Conserved strings in an Ising model with transverse fields on some sites on a triangle with a tail

Each site has a spin ½ with Pauli matrices X, Y, Z, and a string is a product of these. Find the lowest eigenvalue E₀, and the next, of
  (a) H = 2Z₁Z₂ − Z₁Z₃ − Z₂Z₃ − Z₃Z₄ − X₄
  (b) H = −Z₁Z₂ − Z₁Z₃ − Z₂Z₃ − Z₃Z₄ − 3X₁
  (c) H = Z₁Z₂ + Z₁Z₃ + Z₂Z₃ + 2Z₃Z₄ − 4X₃
  (d) H = −4Z₁Z₂ − 3Z₁Z₃ − 2Z₂Z₃ − 2Z₃Z₄ − 3X₁

Lower bounds are rounded down. Percentages come from the rounded numbers as printed.

(a) A sum Σ aP of mutually anticommuting strings squares to Σ a², so it is at least −√(Σ a²). Splitting the terms into such groups,
  −X₄ − Z₃Z₄ ≥ −√(1 + 1) = −√2
  2Z₁Z₂ − Z₁Z₃ − Z₂Z₃ ≥ −4 (term by term)
and E₀ ≥ −4 − √2 ≥ −5.4143.

The independent strings q₁ = Z₁Z₂ and q₂ = Z₁Z₃ commute with each other and with every term, so each can be set to ±1. Since Z₁Z₂ = q₁, Z₁Z₃ = q₂, Z₂Z₃ = q₁q₂,
  H = 2q₁ − q₂ − q₁q₂ − Z₃Z₄ − X₄.
Here Z₃Z₄ and X₄ anticommute. In a sector their sum is traceless, and gives a square root with either sign.

Each row is a sector. Its lowest level is the constant, if any, minus the length of each vector of coefficients.
q₁ q₂ | constant | coefficients of Z₃Z₄, X₄ | lowest level
+ + | 0 | (−1, −1) | −√2 ≈ −1.414
+ − | 4 | (−1, −1) | 4 − √2 ≈ 2.586
− + | −2 | (−1, −1) | −2 − √2 ≈ −3.414
− − | −2 | (−1, −1) | −2 − √2 ≈ −3.414

Each choice of the q's and of the roots' signs holds two states. So E₀ = −2 − √2 ≈ −3.4142, with four states. The next level is −√2, and the gap is 2. The first bound was 59% too low.

(b) Grouping the terms,
  −3X₁ − Z₁Z₂ ≥ −√(9 + 1) = −√10
  −Z₁Z₃ − Z₂Z₃ − Z₃Z₄ ≥ −3 (term by term)
and E₀ ≥ −3 − √10 ≥ −6.1623.

The independent strings q₁ = Z₂Z₃ and q₂ = Z₃Z₄ commute with each other and with every term, so each can be set to ±1. Since Z₁Z₃ = q₁·Z₁Z₂, Z₂Z₃ = q₁, Z₃Z₄ = q₂,
  H = −q₁ − q₂ + (−1 − q₁)Z₁Z₂ − 3X₁.
Here Z₁Z₂ and X₁ anticommute. In a sector their sum is traceless, and gives a square root with either sign.

q₁ q₂ | constant | coefficients of Z₁Z₂, X₁ | lowest level
+ + | −2 | (−2, −3) | −2 − √13 ≈ −5.606
+ − | 0 | (−2, −3) | −√13 ≈ −3.606
− + | 0 | (0, −3) | −3
− − | 2 | (0, −3) | −1

Each choice of the q's and of the roots' signs holds two states. So E₀ = −2 − √13 ≈ −5.6056, with two states. The next level is −√13, and the gap is 2. The first bound was 9.9% too low.

(c) Grouping the terms,
  −4X₃ + 2Z₃Z₄ ≥ −√(16 + 4) = −2√5
  Z₁Z₂ + Z₁Z₃ + Z₂Z₃ ≥ −3 (term by term)
and E₀ ≥ −3 − 2√5 ≥ −7.4722.

The independent strings q₁ = Z₁Z₂ and q₂ = Z₁Z₄ commute with each other and with every term, so each can be set to ±1. Since Z₂Z₃ = q₁·Z₁Z₃, Z₃Z₄ = q₂·Z₁Z₃, Z₁Z₂ = q₁,
  H = q₁ + (1 + q₁ + 2q₂)Z₁Z₃ − 4X₃.
Here Z₁Z₃ and X₃ anticommute. In a sector their sum is traceless, and gives a square root with either sign.

q₁ q₂ | constant | coefficients of Z₁Z₃, X₃ | lowest level
+ + | 1 | (4, −4) | 1 − 4√2 ≈ −4.657
+ − | 1 | (0, −4) | −3
− + | −1 | (2, −4) | −1 − 2√5 ≈ −5.472
− − | −1 | (−2, −4) | −1 − 2√5 ≈ −5.472

Each choice of the q's and of the roots' signs holds two states. So E₀ = −1 − 2√5 ≈ −5.4721, with four states. The next level is 1 − 4√2, and the gap is 2 − 4√2 + 2√5 ≈ 0.8153. The first bound was 37% too low.

(d) Grouping the terms,
  −3X₁ − 4Z₁Z₂ ≥ −√(9 + 16) = −5
  −3Z₁Z₃ − 2Z₂Z₃ − 2Z₃Z₄ ≥ −7 (term by term)
and E₀ ≥ −12.

The independent strings q₁ = Z₂Z₃ and q₂ = Z₃Z₄ commute with each other and with every term, so each can be set to ±1. Since Z₁Z₃ = q₁·Z₁Z₂, Z₂Z₃ = q₁, Z₃Z₄ = q₂,
  H = −2q₁ − 2q₂ + (−4 − 3q₁)Z₁Z₂ − 3X₁.
Here Z₁Z₂ and X₁ anticommute. In a sector their sum is traceless, and gives a square root with either sign.

q₁ q₂ | constant | coefficients of Z₁Z₂, X₁ | lowest level
+ + | −4 | (−7, −3) | −4 − √58 ≈ −11.616
+ − | 0 | (−7, −3) | −√58 ≈ −7.616
− + | 0 | (−1, −3) | −√10 ≈ −3.162
− − | 4 | (−1, −3) | 4 − √10 ≈ 0.838

Each choice of the q's and of the roots' signs holds two states. So E₀ = −4 − √58 ≈ −11.6158, with two states. The next level is −√58, and the gap is 4. The first bound was 3.3% too low.